Ground-state bootstrap of three coupled Kerr oscillators with two-photon driving

Bosonic modes a, b and c have, with no cut-off on the number of quanta,
  H = a†²a² + a†a − 0.25(a†² + a²) + 0.5b†²b² + b†b + 2c†²c² − c†c − 3(c†² + c²) − (a†b + b†a) − 0.5(b†c† + bc) + 0.25(a†c + c†a).
Bound its lowest eigenvalue E₀ on both sides.

Bounds, including derived ones, are rounded outwards (lower ones down, upper ones up). Widths and growth factors come from the printed numbers.

Means are taken in a ground state, averaged over (a, b, c) → (−a, −b, −c) and complex conjugation, so they are real. The equations of motion are
  [a, H] = 2a†a² − 0.5a† + a − b + 0.25c
  [b, H] = b†b² − a + b − 0.5c†
  [c, H] = 4c†c² + 0.25a − 0.5b† − 6c† − c
Stationarity, ⟨[O, H]⟩ = 0, gives
  O = a²: 4⟨a†a³⟩ + 4⟨a²⟩ − ⟨a†a⟩ − 2⟨ab⟩ + 0.5⟨ac⟩ − 0.5 = 0
  O = a†b: −2⟨a†b†a²⟩ + ⟨b†²ab⟩ − ⟨a†a⟩ + 0.5⟨ab⟩ − 0.5⟨ac⟩ + ⟨b†b⟩ − 0.25⟨c†b⟩ = 0
  O = ab: 2⟨a†a²b⟩ + ⟨b†ab²⟩ − ⟨a²⟩ + 2⟨ab⟩ − 0.5⟨b†a⟩ − 0.5⟨c†a⟩ − ⟨b²⟩ + 0.25⟨bc⟩ = 0
  O = b²: 2⟨b†b³⟩ − 2⟨ab⟩ + 3⟨b²⟩ − ⟨c†b⟩ = 0
  O = c²: 8⟨c†c³⟩ + 0.5⟨ac⟩ − ⟨c†b⟩ + 2⟨c²⟩ − 12⟨c†c⟩ − 6 = 0
No operator lowers the ground energy, so ⟨O†[H, O]⟩ ≥ 0:
  O = a: −2⟨a†²a²⟩ + 0.5⟨a²⟩ − ⟨a†a⟩ + ⟨b†a⟩ − 0.25⟨c†a⟩ ≥ 0
  O = a†: 2⟨a†²a²⟩ − 0.5⟨a²⟩ + 5⟨a†a⟩ − ⟨b†a⟩ + 0.25⟨c†a⟩ + 1 ≥ 0
  O = b: −⟨b†²b²⟩ + ⟨b†a⟩ − ⟨b†b⟩ + 0.5⟨bc⟩ ≥ 0
  O = b†: ⟨b†²b²⟩ − ⟨b†a⟩ + 3⟨b†b⟩ − 0.5⟨bc⟩ + 1 ≥ 0
  O = a†a: ⟨a²⟩ + ⟨b†a⟩ − 0.25⟨c†a⟩ ≥ 0
  O = a†b: 2⟨a†²b†a²b⟩ − ⟨a†b†²ab²⟩ + ⟨a†b†a²⟩ − 0.5⟨b†a²b⟩ + 4⟨a†b†ab⟩ + 0.5⟨a†abc⟩ − ⟨b†²ab⟩ + 0.25⟨b†c†ab⟩ − ⟨b†²b²⟩ + ⟨b†a⟩ + 0.5⟨bc⟩ ≥ 0

By themselves, squares O†O with O above degree 2 add nothing, since their leading terms can't cancel. They count in the rows that impose both ⟨O†O⟩ ≥ 0 and ⟨O†[H, O]⟩ ≥ 0. The table has the least and greatest ⟨H⟩ that the constraints allow, for all O up to a degree, from exactly checked semidefinite duals. The width between them is relative to 0.122, the best upper bound's gain over the best coherent state, whose energy is about −6.638.

constraints | free moments | lower | upper | width | seconds
squares only | 78 | −6.834 | none | — | 0.1
both, degree 2 | 144 | −6.833 | −3.292 | 29 | 0.7
both, degree 3 | 502 | −6.785 | −6.725 | 0.49 | 59

A trial state with 18 oscillator states a mode gives E₀ ≤ −6.760. With constraints left out at degree 3, each bound's distance from the opposite end of the best interval, [−6.785, −6.760], grows by the factor in brackets:

restriction | lower | upper
O above degree 2 only annihilates | −6.826 (×2.6) | −6.437 (×5.8)
O above degree 2 has at most one creation operator | −6.807 (×1.9) | −6.692 (×1.6)
no O above degree 2 mixes modes | −6.826 (×2.6) | −6.479 (×5.1)
⟨O†[H, O]⟩ ≥ 0 only to degree 2, stationarity kept | −6.786 (×1.0) | −6.712 (×1.2)
⟨O†O⟩ only to degree 2 | −6.828 (×2.7) | −5.507 (×21)

With ⟨H⟩ at most the trial state's energy, the constraints bound other means, beside uncertified values.

mean of | certified at degree 3 | an optimum with squares only
a†a | [0.17, 0.33] | 0.28
b†b | [0.52, 0.73] | 0.68
c†c | [1.852, 1.915] | 1.94
a†²a² | [0.0368, 0.0436] | 0.037
a†² + a² | [0.379, 0.410] | 0.37
a†b + b†a | [0.59, 0.96] | 0.87
a†b† + ab | [0.48, 0.61] | 0.53
a†b†ab | [0.077, 0.113] | 0.098

The best coherent state, rounded to a = −0.4, b = −0.7 and c = −1.3, gives E₀ ≤ −6.612. The ratio ⟨a†²a²⟩/⟨a†a⟩² is in [0.3, 1.6], which doesn't decide between bunching and antibunching.